Size consistency of a 2-RDM bound: the π electrons of thionitrous acid with its S–N bond stretched to 1.90 Å, far from a copy

A. Thionitrous acid (HNOS, SMILES SN=O), with its S–N bond stretched from 1.68 to 1.90 Å. Bond lengths in Å: N–O 1.20. We keep 4 electrons in 3 atom-centred combinations of RHF/cc-pVDZ orbitals, and freeze the other 28. They are 1 = p(S), 2 = p(N), 3 = p(O).

B is a copy of A, with orbitals 4, 5 and 6.

H = Σ h_pq E_pq + ½ Σ (pq|rs)(E_pq E_rs − δ_qr E_ps), where E_pq = a_p†a_q + b_p†b_q, and a and b annihilate up and down electrons. Our bounds are for this finite model, defined by these rounded integrals, with h_pq = h_qp, (pq|rs) = (qp|rs) = (rs|pq) and all others zero. All energies are in millihartree.
h11 = −1284, h22 = −1458, h33 = −1514, h44 = −1284, h55 = −1458, h66 = −1514, h12 = −55, h13 = 3, h23 = −163, h45 = −55, h46 = 3, h56 = −163
(11|11) = 471, (11|22) = 254, (11|33) = 186, (22|22) = 749, (22|33) = 393, (33|33) = 813, (44|44) = 471, (44|55) = 254, (44|66) = 186, (55|55) = 749, (55|66) = 393, (66|66) = 813
(12|12) = 2, (23|23) = 6, (45|45) = 2, (56|56) = 6
(11|13) = 1, (11|23) = −1, (22|12) = −10, (22|13) = 1, (22|23) = −10, (33|12) = −4, (33|13) = 1, (33|23) = −11, (44|46) = 1, (44|56) = −1, (55|45) = −10, (55|46) = 1, (55|56) = −10, (66|45) = −4, (66|46) = 1, (66|56) = −11

A and B are so far apart that they don't interact, but we treat them as one system, with one electron removed, so N = 7. Does the error of a lower bound add over the two, and how cheaply can we bound the energy E of the lowest doublet to within 0.7, using no density matrix that covers a whole molecule? The variational 2-RDM (two-electron reduced density matrix) lower bound, or bootstrap, is a semidefinite program. Its unknowns are the one- and two-body moments (expectation values), and it minimizes ⟨H⟩ under conditions that the true state meets. The moments that it finds, the minimizer, need not be those of any state. They can be taken real, and averaged over spin rotations, the changes of orbitals' signs that leave H unchanged and a common phase of A's orbitals. For an open shell, averaging over rotations makes the program smaller but the bound weaker. We start with the sum rules ⟨N⟩ = 7, ⟨E_pq N⟩ = 7⟨E_pq⟩ and ⟨S²⟩ = ¾, and with ⟨O†O⟩ ≥ 0 for every O that removes two electrons (the P condition), adds two (Q) or moves one (G). At each step we try further conditions, going on to larger ones, up to a limit, if none gains much. We shortlist them by their results, and from that list keep the cheapest that meets the target, or else the cheapest that gains at least three quarters as much as the best.

For orbital 1, say, α1 = a1†a1, β1 = b1†b1, α1′ = 1 − α1, n1 = E11, m1 = 2 − n1, q1 = n1 − 1, S1 is its spin, and s1 projects on single occupation. A configuration lists the number of electrons in each orbital. The upper bound comes from a trial state, here an equal mixture of the two degenerate lowest doublet eigenvectors, at −7666.16. Its main configurations, with their weights rounded down, are 211111 23.5%, 111211 23.5%, 202111 7.7%, 111202 7.7%, 102211 5.5%, 211102 5.5%. Numbers are computed in floating point unless they are called proved. Proved bounds are rounded outwards. Unproved energies and gains can be off by 1 in their last digit, as we round them so that they add up. Working uses the printed numbers, an expectation value given without working uses the unrounded moments, and a 0 may be a small number rounded.

The best way to share the electrons is A with 3 electrons and spin ½, at −3637.444, and B with 4 electrons and spin 0, at −4028.712, or the reverse. On each alone, P, Q and G leave gaps of 0.33 and 0.00, which add up to 0.33. H has no terms that link A and B, so equally good minimizers can differ in the moments that do, and a difference or violation there may cost no energy.

Step 1. P, Q and G give −7694.82, which leaves a gap of 28.66. We show a few of the moments, rounded, in units of 10⁻³. We mostly pick ones that differ a lot from the trial state's, or that a test below depends on.
moment | meaning | trial state | minimizer
q1q2 | excess electrons in p(S) of A times excess electrons in p(N) of A | −87 | −129
q1q3 | excess electrons in p(S) of A times excess electrons in p(O) of A | 72 | 33
q4q5 | excess electrons in p(S) of B times excess electrons in p(N) of B | −87 | −129
q4q6 | excess electrons in p(S) of B times excess electrons in p(O) of B | 72 | 33
S1·S2 | spin correlation of p(S) of A and p(N) of A | −36 | −84
S4·S5 | spin correlation of p(S) of B and p(N) of B | −36 | −84
E21 | an electron from p(S) of A to p(N) of A | 212 | 283
Against the trial state, the minimizer changes the terms of H that move no electrons by −34.6. Among the others, it saves most on moving an electron from p(S) of A to p(N) of A (−8.9), then an electron from p(S) of B to p(N) of B (−8.9).

From the trial state to the minimizer, A's mean number of electrons goes 3.5000 → 3.5000, its variance 0.2500 → 0.0982 and its squared spin 0.3750 → 0.3352. A's energy changes by −14.33, and B's by −14.33.

At each step we separately build a bound on each molecule's own energy, and may reserve a numbered test for one of them, even if other kinds of test promise more. To find the other numbered tests, we scan thousands of simple inequalities at the minimizer, and pick a few that it breaks, favouring short ones with a large estimated gain.

Erdahl's T1 condition is ⟨O†O + OO†⟩ ≥ 0 for any sum O of products of three annihilators. The three-body terms cancel.
(1) This tests the amplitude for moving an electron from p(S) of B to p(N) of B with the T1 operators u = a4a5b6, v = a4b5a6 and w = a4b4a6, writing (u,v) for ⟨u†v + vu†⟩.
(u,u) = ⟨α4α5β6 + α4′α5′β6′⟩ = ⟨1 − α4 − α5 − β6 + α4α5 + α4β6 + α5β6⟩ = 1000 − 730 − 456 − 564 + 283 + 401 + 364 = 298
(v,v) = ⟨α4β5α6 + α4′β5′α6′⟩ = ⟨1 − α4 − β5 − α6 + α4β5 + α4α6 + β5α6⟩ = 1000 − 730 − 456 − 564 + 339 + 409 + 364 = 362
(w,w) = ⟨α4β4α6 + α4′β4′α6′⟩ = ⟨1 − α4 − β4 − α6 + α4β4 + α4α6 + β4α6⟩ = 1000 − 730 − 730 − 564 + 463 + 409 + 401 = 249
(u,v) = ⟨−a5†b6†b5a6⟩ = −332
(u,w) = ⟨−a5†b6†b4a6⟩ = 40
(v,w) = ⟨−b5†b4 + b5†b4α4 + b5†b4α6⟩ = −142 + 130 + 66 = 54
For O = 10u + 9v − 3w, (O,O) = 100(298) + 81(362) + 9(249) + 180(−332) − 60(40) − 54(54) = −3713, which is impossible. The trial state gives 437.

(2) X = q1 + q2 + q3, the electrons in molecule A less 3, takes integer values, so X² ≥ X.
⟨X⟩ = ⟨q1 + q2 + q3⟩ = 460 + (−88) + 128 = 500
⟨X²⟩ = ⟨3 − s1 − s2 − s3 + 2 q1q2 + 2 q1q3 + 2 q2q3⟩ = 3000 − 535 − 702 − 729 + 2(−129) + 2(33) + 2(−246) = 350
⟨½X(X − 1)⟩ = ½(350) − ½(500) = −75, which is impossible. The trial state gives 0.

(3) Let F be the part of H on molecule A.
Diagonalizing it for each number of electrons and spin that can occur there, and rounding down to eighths, shows that F is at least: (0, 0) 0, (1, ½) −1654.5, (2, 0) −2814.125, (2, 1) −2742.625, (3, ½) −3637.5, (3, 3/2) −3431, (4, 0) −4028.75, (4, 1) −3824.75, (5, ½) −3879.625, (6, 0) −3163.
With X = n1 + n2 + n3 − 4, it follows that F ≥ L = −4028.75 − 391 X. This is a subsystem constraint.
As plain numbers, the minimizer has ⟨F⟩ = −3847.41 and ⟨X⟩ = −0.5, so ⟨F − L⟩ = −3847.41 + 4028.75 + 391(−0.5) = −14.16, which is impossible. The trial state gives 0.17.

T2 is like T1, but for products of a creator followed by two annihilators. T2′ extends T2 by letting each of its two squares add its own single annihilators, on any of the same orbitals, to O. Braces limit O to some orbitals. Three sets in braces give the orbitals for each of O's three factors. Doublet or quartet limits O to that spin. We can ask that a few orbitals have a positive reduced density matrix, with only the electron numbers and spins that the other orbitals can complete. Its higher moments are new unknowns, shared with any other condition on those orbitals.
A condition's cost is its number of Lagrange multipliers: one for an equation or inequality, and r(r + 1)/2 for each spin block with r rows, which makes 2034 for P, Q and G. Its least eigenvalue is that of its matrix at the current minimizer, in the moments' units, with a row for each distinct product of operators. Its gain is the rise in the bound when we add it and solve again. A density matrix has a row for each allowed state. Higher moments are chosen to make the least eigenvalue as large as possible, even where kept conditions share them.
We usually include T1 or T2 on one whole molecule, drawn at random. To search for good orbitals for another condition, we estimate the gains of many choices, solve with up to three of the most promising, and list the best. Other candidates may just take the orbitals of a numbered test. In all we solve with 16 conditions, and list 11.
condition | cost | least eigenvalue | gain
(2) alone | 1 | – | 22.59
(3) alone | 1 | – | 13.24
T1 on {4}{6}{4,5} | 7 | −26 | 8.22
(2) for every choice of orbitals | 20 | – | 22.59
T1 on {1,2,3} | 37 | −26 | 18.23
T2 on {4}†{1,2,3}{1,2,3} | 51 | −31 | 3.36
T2′ on {1}†{5,6}{5,6} | 56 | −15 | 0.03
density matrix of {1,5,6} | 104 | −1.3 | 0.37
(1) for every choice of orbitals | 120 | – | 13.68
quartet T2 on {1,2,3,4} | 300 | −9.4 | 1.09
density matrices of {1,2,4}, {1,5,6} and {2,3,4} | 312 | −1.3 | 0.54
We keep (2) alone, and the gap falls to 6.07.

Step 2. The unit is now 10⁻⁴.
moment | meaning | trial state | minimizer
S1·S2 | spin correlation of p(S) of A and p(N) of A | −356 | −669
S4·S5 | spin correlation of p(S) of B and p(N) of B | −356 | −669
E21 | an electron from p(S) of A to p(N) of A | 2123 | 2433
E12E32 | electrons from p(N) of A to p(S) of A and from p(N) of A to p(O) of A | 893 | 1057
E54E65 | electrons from p(S) of B to p(N) of B and from p(N) of B to p(O) of B | 2328 | 2821

A's mean number of electrons goes 3.5000 → 3.5000, its variance 0.2500 → 0.2500 and its squared spin 0.3750 → 0.3651. A's energy changes by −3.033, and B's by −3.033.

(4) This tests the amplitude for moving two electrons from p(N) of A to p(S) of A and p(O) of A with the T1 operators u = a2b2a3, v = a1a3b3 and w = a1a2b2.
(u,u) = ⟨α2β2α3 + α2′β2′α3′⟩ = ⟨1 − α2 − β2 − α3 + α2β2 + α2α3 + β2α3⟩ = 128
(v,v) = ⟨α1α3β3 + α1′α3′β3′⟩ = ⟨1 − α1 − α3 − β3 + α1α3 + α1β3 + α3β3⟩ = 1895
(w,w) = ⟨α1α2β2 + α1′α2′β2′⟩ = ⟨1 − α1 − α2 − β2 + α1α2 + α1β2 + α2β2⟩ = 951
(u,v) = ⟨−a1†b3†b2a2⟩ = −529
(u,w) = ⟨−a3†a1 + a3†a1α2 + a3†a1β2⟩ = −336
(v,w) = ⟨a3†b3†b2a2⟩ = 1163
For O = 10u + 2v + w, (O,O) = 100(128) + 4(1895) + 951 + 40(−529) + 20(−336) + 4(1163) = −1897, which is impossible. The trial state gives 634. Mixing in 1897/2531 ≈ 75% of the trial state would repair it, so alone it can close at most that much of the gap.

(5) This tests the amplitude for moving an electron from p(S) of B to p(O) of B with the T2 operators u = b6†a5a6, v = b4†a5a6 and w = b6†a4a5.
(u,u) = ⟨α5α6β6′ + α5′α6′β6⟩ = ⟨β6 + α5α6 − α5β6 − α6β6⟩ = 184
(v,v) = ⟨β4′α5α6 + β4α5′α6′⟩ = ⟨β4 − β4α5 − β4α6 + α5α6⟩ = 22
(w,w) = ⟨α4α5β6′ + α4′α5′β6⟩ = ⟨β6 + α4α5 − α4β6 − α5β6⟩ = 844
(u,v) = ⟨b6†b4 − b6†b4α5 − b6†b4α6⟩ = −67
(u,w) = ⟨−a6†a4α5 + a6†a4β6⟩ = 404
(v,w) = ⟨a6†b6†b4a4⟩ = −27
For O = 3u + 2v − w, (O,O) = 9(184) + 4(22) + 844 + 12(−67) − 6(404) − 4(−27) = −532, which is impossible. The trial state gives 302.

We solve with 15 conditions, and list 9.
condition | cost | least eigenvalue | gain
(4) alone | 1 | – | 0.26
T1 on {1,2}{2,3}{2,3} | 22 | −139 | 0.62
T1 on {1,2,3} | 37 | −165 | 1.72
quartet T2 on {4,5,6} | 45 | −101 | 0.70
T2 on {4,6}†{5}{4,6} | 46 | −47 | 0.37
density matrix of {2,3,4} | 104 | −4.7 | 0.46
T2′ on {5}†{5,6}{4,5,6} | 111 | −34 | 0.24
density matrices of {1,2,4}, {1,5,6} and {2,3,4} | 312 | −4.7 | 1.11
T2 on {4,5,6}†{5,6}{4,5,6} | 345 | −171 | 1.45
The last addition has raised the gain of the density matrices of {1,2,4}, {1,5,6} and {2,3,4} from 0.54 to 1.11. We keep T1 on {1,2,3}, and the gap falls to 4.35.

Step 3.
moment | meaning | trial state | minimizer
s5 | p(N) of B singly occupied | 7036 | 7099
S3·S4 | spin correlation of p(O) of A and p(S) of B | 0 | 117
S4·S5 | spin correlation of p(S) of B and p(N) of B | −356 | −730
E54 | an electron from p(S) of B to p(N) of B | 2123 | 2421
E45E65 | electrons from p(N) of B to p(S) of B and from p(N) of B to p(O) of B | 893 | 1053

A's mean number of electrons goes 3.5000 → 3.5232, its variance 0.2500 → 0.2495 and its squared spin 0.3750 → 0.3576. A's energy changes by −9.87, and B's by +5.52.

(6) This tests the amplitude for moving two electrons from p(N) of B to p(S) of B and p(O) of B with the T1 operators u = a5b5a6, v = a4a6b6 and w = a4a5b5.
(u,u) = ⟨α5β5α6 + α5′β5′α6′⟩ = ⟨1 − α5 − β5 − α6 + α5β5 + α5α6 + β5α6⟩ = 126
(v,v) = ⟨α4α6β6 + α4′α6′β6′⟩ = ⟨1 − α4 − α6 − β6 + α4α6 + α4β6 + α6β6⟩ = 1881
(w,w) = ⟨α4α5β5 + α4′α5′β5′⟩ = ⟨1 − α4 − α5 − β5 + α4α5 + α4β5 + α5β5⟩ = 961
(u,v) = ⟨−a4†b6†b5a5⟩ = −526
(u,w) = ⟨−a6†a4 + a6†a4α5 + a6†a4β5⟩ = −346
(v,w) = ⟨a6†b6†b5a5⟩ = 1170
For O = 10u + 2v + w, (O,O) = 100(126) + 4(1881) + 961 + 40(−526) + 20(−346) + 4(1170) = −2195, which is impossible. The trial state gives 634. So alone it can close at most 2195/2829 ≈ 78% of the gap.

(7) X = α4 + α5 + α6 − 1 takes integer values, so X(X − 1) ≥ 0.
⟨½X(X − 1)⟩ = ⟨1 − α4 − α5 − α6 + α4α5 + α4α6 + α5α6⟩ = 10000 − 7220 − 4493 − 5671 + 2868 + 4222 + 223 = −71, which is impossible. The trial state gives 0.

We solve with 14 conditions, and list 9.
condition | cost | least eigenvalue | gain
(7) alone | 1 | – | 0.24
(6) alone | 1 | – | 0.47
(6) with any coefficients | 6 | −22 | 0.49
doublet T1 on {6}{4,5}{5,6} | 15 | −30 | 0.59
(7) for every choice of orbitals | 20 | – | 0.24
density matrix of {1,5,6} | 104 | −4.5 | 0.43
T2′ on {4,5,6}†{6}{4,5,6} | 252 | −129 | 1.60
quartet T2 on {1,4,5,6} | 300 | −143 | 1.06
T2 on {1,2,3} | 423 | −47 | 0.33
We keep T2′ on {4,5,6}†{6}{4,5,6}, and the gap falls to 2.75.

Step 4.
moment | meaning | trial state | minimizer
q4 | excess electrons in p(S) of B | 4771 | 3707
s4 | p(S) of B singly occupied | 5131 | 6246
s6 | p(O) of B singly occupied | 7107 | 7163
E21 | an electron from p(S) of A to p(N) of A | 2123 | 2285
E64E65 | electrons from p(S) of B to p(O) of B and from p(N) of B to p(O) of B | −257 | −209
Against the trial state, the minimizer changes the terms of H that move no electrons by −2.89. Among the others, it saves most on moving an electron from p(S) of A to p(N) of A (−2.22), then an electron from p(S) of B to p(N) of B (−1.34).

A's mean number of electrons goes 3.5000 → 3.6096, its variance 0.2500 → 0.2380 and its squared spin 0.3750 → 0.2928. A's energy changes by −43.75, and B's by +41.00.

(8) This tests the amplitude for moving a pair from p(N) of B to p(O) of B with the T1 operators u = a5a6b6, v = a4a5b5, w = a4a6b6 and x = a4b4a5.
(u,u) = ⟨α5α6β6 + α5′α6′β6′⟩ = ⟨1 − α5 − α6 − β6 + α5α6 + α5β6 + α6β6⟩ = 85
(v,v) = ⟨α4α5β5 + α4′α5′β5′⟩ = ⟨1 − α4 − α5 − β5 + α4α5 + α4β5 + α5β5⟩ = 1082
(w,w) = ⟨α4α6β6 + α4′α6′β6′⟩ = ⟨1 − α4 − α6 − β6 + α4α6 + α4β6 + α6β6⟩ = 1730
(x,x) = ⟨α4β4α5 + α4′β4′α5′⟩ = ⟨1 − α4 − β4 − α5 + α4β4 + α4α5 + β4α5⟩ = 1496
(u,v) = ⟨−a6†b6†b5a4⟩ = 105
(u,w) = ⟨−a5†a4 + a5†a4α6 + a5†a4β6⟩ = 277
(u,x) = ⟨a6†b6†b4a4⟩ = −2
(v,w) = ⟨a6†b6†b5a5⟩ = 1212
(v,x) = ⟨b5†b4 − b5†b4α4 − b5†b4α5⟩ = −373
(w,x) = ⟨−a6†b6†b4a5⟩ = 105
For O = 5u + 3v − 3w + x, (O,O) = 25(85) + 9(1082) + 9(1730) + 1496 + 30(105) − 30(277) + 10(−2) − 18(1212) + 6(−373) − 6(105) = −935, which is impossible. The trial state gives 301. So alone it can close at most 935/1236 ≈ 76% of the gap.

We solve with 16 conditions, and list 10.
condition | cost | least eigenvalue | gain
(8) alone | 1 | – | 0.11
T1 on {4}{6}{4,5,6} | 11 | −23 | 0.28
T1 on {6}{4,5}{4,6} | 16 | −23 | 0.32
density matrix of {1,2,4} | 104 | 0 | 0.00
(8) for every choice of orbitals | 120 | – | 0.11
T2′ on {4,6}†{4,6}{4,5,6} | 274 | −52 | 0.79
quartet T2 on {1,4,5,6} | 300 | −34 | 0.09
quartet T2 on {1,2,3,5} | 300 | −7.3 | 0.07
T2 on {1,2,3} | 423 | −66 | 0.43
T1 on {1,2,4,5,6} | 875 | −33 | 1.05
The last addition has cut the gain of quartet T2 on {1,4,5,6} from 1.06 to 0.09. We keep T2′ on {4,6}†{4,6}{4,5,6}, and the gap falls to 1.96.

Step 5.
moment | meaning | trial state | minimizer
q4 | excess electrons in p(S) of B | 4771 | 3960
s4 | p(S) of B singly occupied | 5131 | 5961
s5 | p(N) of B singly occupied | 7036 | 7081
q1q3 | excess electrons in p(S) of A times excess electrons in p(O) of A | 724 | 1004
E21 | an electron from p(S) of A to p(N) of A | 2123 | 2212

A's mean number of electrons goes 3.5000 → 3.5831, its variance 0.2500 → 0.2431 and its squared spin 0.3750 → 0.3127. A's energy changes by −33.48, and B's by +31.52.

(9) This tests the amplitude for moving an electron from p(S) of B to p(O) of B with the T1 operators u = a5b5a6, v = a4a5b5, w = a5a6b6 and x = a4b4a5.
(u,u) = ⟨α5β5α6 + α5′β5′α6′⟩ = ⟨1 − α5 − β5 − α6 + α5β5 + α5α6 + β5α6⟩ = 122
(v,v) = ⟨α4α5β5 + α4′α5′β5′⟩ = ⟨1 − α4 − α5 − β5 + α4α5 + α4β5 + α5β5⟩ = 1054
(w,w) = ⟨α5α6β6 + α5′α6′β6′⟩ = ⟨1 − α5 − α6 − β6 + α5α6 + α5β6 + α6β6⟩ = 82
(x,x) = ⟨α4β4α5 + α4′β4′α5′⟩ = ⟨1 − α4 − β4 − α5 + α4β4 + α4α5 + β4α5⟩ = 1614
(u,v) = ⟨−a6†a4 + a6†a4α5 + a6†a4β5⟩ = −358
(u,w) = ⟨b6†b5 − b6†b5α5 − b6†b5α6⟩ = −56
(u,x) = ⟨−a6†b5†b4a4⟩ = 27
(v,w) = ⟨−a6†b6†b5a4⟩ = 103
(v,x) = ⟨b5†b4 − b5†b4α4 − b5†b4α5⟩ = −345
(w,x) = ⟨a6†b6†b4a4⟩ = −6
For O = 19u + 6v + 5w + x, (O,O) = 361(122) + 36(1054) + 25(82) + 1614 + 228(−358) + 190(−56) + 38(27) + 60(103) + 12(−345) + 10(−6) = −3608, which is impossible. The trial state gives 1411. So alone it can close at most 3608/5019 ≈ 72% of the gap.

(10) Let F be the part of H on molecule A.
Diagonalizing it for each number of electrons and spin that can occur there shows that F is at least: (0, 0) 0, (1, ½) −1654.5, (2, 0) −2814.125, (2, 1) −2742.625, (3, ½) −3637.5, (3, 3/2) −3431, (4, 0) −4028.75, (4, 1) −3824.75, (5, ½) −3879.625, (6, 0) −3163.
With X = n1 + n2 + n3 − 4 and T = S1 + S2 + S3, it follows that F ≥ L = −4028.75 − 122 X + 217 X² + 69 T².
As plain numbers, the minimizer has ⟨F⟩ = −3866.56, ⟨X⟩ = −0.4169, ⟨X²⟩ = 0.4169 and ⟨T²⟩ = 0.3127, so ⟨F − L⟩ = −3866.56 + 4028.75 + 122(−0.4169) − 217(0.4169) − 69(0.3127) ≈ −0.72, which is impossible. The trial state gives 0.3. So alone it can close at most 0.72/1.02 ≈ 71% of the gap.

We solve with 10 conditions, and list 7.
condition | cost | least eigenvalue | gain
(9) alone | 1 | – | 0.07
(10) alone | 1 | – | 0.72
doublet T1 on {5}{4,6}{4,5,6} | 21 | −10 | 0.12
T1 on {5}{4,6}{4,5,6} | 22 | −10 | 0.12
quartet T2 on {3,4,5,6} | 300 | −3.4 | 0.03
density matrix of {2,3,4,6} | 846 | −2.1 | 0.16
T1 on {1,2,4,5,6} | 875 | −24 | 0.42
We keep (10) alone, and the gap falls to 1.24.

Step 6.
moment | meaning | trial state | minimizer
s4 | p(S) of B singly occupied | 5131 | 5479
s5 | p(N) of B singly occupied | 7036 | 7064
S1·S2 | spin correlation of p(S) of A and p(N) of A | −356 | −505
E21 | an electron from p(S) of A to p(N) of A | 2123 | 2233
E65m5 | an electron from p(N) of B to p(O) of B, times holes in p(N) of B | 5166 | 5110

A's mean number of electrons goes 3.5000 → 3.5307, its variance 0.2500 → 0.2491 and its squared spin 0.3750 → 0.3520. A's energy changes by −12.30, and B's by +11.06.

(11) This tests the amplitude for moving an electron from p(S) of B to p(O) of B with the T1 operators u = a5b5a6, v = a5a6b6, w = a4a5b5 and x = a4b5a6.
(u,u) = ⟨α5β5α6 + α5′β5′α6′⟩ = ⟨1 − α5 − β5 − α6 + α5β5 + α5α6 + β5α6⟩ = 123
(v,v) = ⟨α5α6β6 + α5′α6′β6′⟩ = ⟨1 − α5 − α6 − β6 + α5α6 + α5β6 + α6β6⟩ = 87
(w,w) = ⟨α4α5β5 + α4′α5′β5′⟩ = ⟨1 − α4 − α5 − β5 + α4α5 + α4β5 + α5β5⟩ = 1026
(x,x) = ⟨α4β5α6 + α4′β5′α6′⟩ = ⟨1 − α4 − β5 − α6 + α4β5 + α4α6 + β5α6⟩ = 3703
(u,v) = ⟨b6†b5 − b6†b5α5 − b6†b5α6⟩ = −64
(u,w) = ⟨−a6†a4 + a6†a4α5 + a6†a4β5⟩ = −354
(u,x) = ⟨−a5†a4 + a5†a4β5 + a5†a4α6⟩ = 276
(v,w) = ⟨−a6†b6†b5a4⟩ = 121
(v,x) = ⟨−a5†b6†b5a4⟩ = −542
(w,x) = ⟨a6†a5 − a6†a5α4 − a6†a5β5⟩ = −590
For O = 10u + 8v + 3w + x, (O,O) = 100(123) + 64(87) + 9(1026) + 3703 + 160(−64) + 60(−354) + 20(276) + 48(121) + 16(−542) + 6(−590) = −1559, which is impossible. The trial state gives 177.

(12) Let F be the part of H on molecule B.
Diagonalizing it for each number of electrons and spin that can occur there shows that F is at least: (0, 0) 0, (1, ½) −1654.5, (2, 0) −2814.125, (2, 1) −2742.625, (3, ½) −3637.5, (3, 3/2) −3431, (4, 0) −4028.75, (4, 1) −3824.75, (5, ½) −3879.625, (6, 0) −3163.
With X = n4 + n5 + n6 − 3 and T = S4 + S5 + S6, it follows that F ≥ L = −3689.75 − 557 X + 217 X² + 69 T².
As plain numbers, the minimizer has ⟨F⟩ = −3822.02, ⟨X⟩ = 0.4693, ⟨X²⟩ = 0.4693 and ⟨T²⟩ = 0.4045, so ⟨F − L⟩ = −3822.02 + 3689.75 + 557(0.4693) − 217(0.4693) − 69(0.4045) ≈ −0.62, which is impossible. The trial state gives 0.8. So alone it can close at most 0.62/1.42 ≈ 44% of the gap.

We solve with 13 conditions, and list 9.
condition | cost | least eigenvalue | gain
(12) alone | 1 | – | 0.07
doublet T1 on {5}{4,6}{4,5,6} | 21 | −10 | 0.11
T1 on {4,5,6} | 37 | −23 | 0.39
density matrix of {1,2,4} | 104 | 0.08 | 0.00
quartet T2 on {2,4,5,6} | 300 | −3.0 | 0.02
density matrices of {1,2,4}, {1,2,5}, {1,2,6} and {1,3,4} | 416 | 0.08 | 0.00
T2 on {4,5,6} | 423 | −14 | 0.14
T2′ on {4,5,6} | 606 | −28 | 0.68
T1 on {1,2,4,5,6} | 875 | −23 | 0.39
We keep T2′ on {4,5,6}, and the gap falls to 0.56.

In place of our additions, the density matrices of {1,2,3} and {4,5,6} would treat each molecule exactly, cost 208 and leave 0.00. Since H conserves A's number of electrons, we could also fix it with further sum rules, and take the least of the bounds for all possible numbers. For those nearest the trial state's, P, Q and G alone then give −6693.59 for 2, −7666.70 for 3, −7666.70 for 4 and −6693.59 for 5.

Our six additions cost 1171, and meet the target. Leaving out each addition in turn would lose 6.02, 3.25, 0.00, 0.00, 0.61 and 0.68. So T2′ on {4,6}†{4,6}{4,5,6}, the costliest that the target can spare, could now be dropped, which would save 274 and leave a gap of 0.56. For comparison, P, Q and G would leave 1.98 with all of T1 at a cost of 2695, or 17.45 with all of T2′ at a cost of 30201.

For the member of the multiplet with Sz = S, which S₊ annihilates, instead of the average over rotations, P, Q and G alone would cost 5772 and leave an energy gap of 23.66.

For the conditions that we kept, the Lagrange multipliers write H as a constant plus terms with nonnegative expectation values (a sum-of-squares certificate, too long to print). Rounding them and the trial state, checking in exact arithmetic and rounding the result outwards proves −7666.72 ≤ E ≤ −7666.15.
Evaluating the certificate in the trial state shows where the remaining gap is, rounded so as to add up: 0.02 in Q, 0.04 in G, 0.30 in (10) and 0.20 in T2′ on {4,5,6}. The other conditions have under 0.01 each.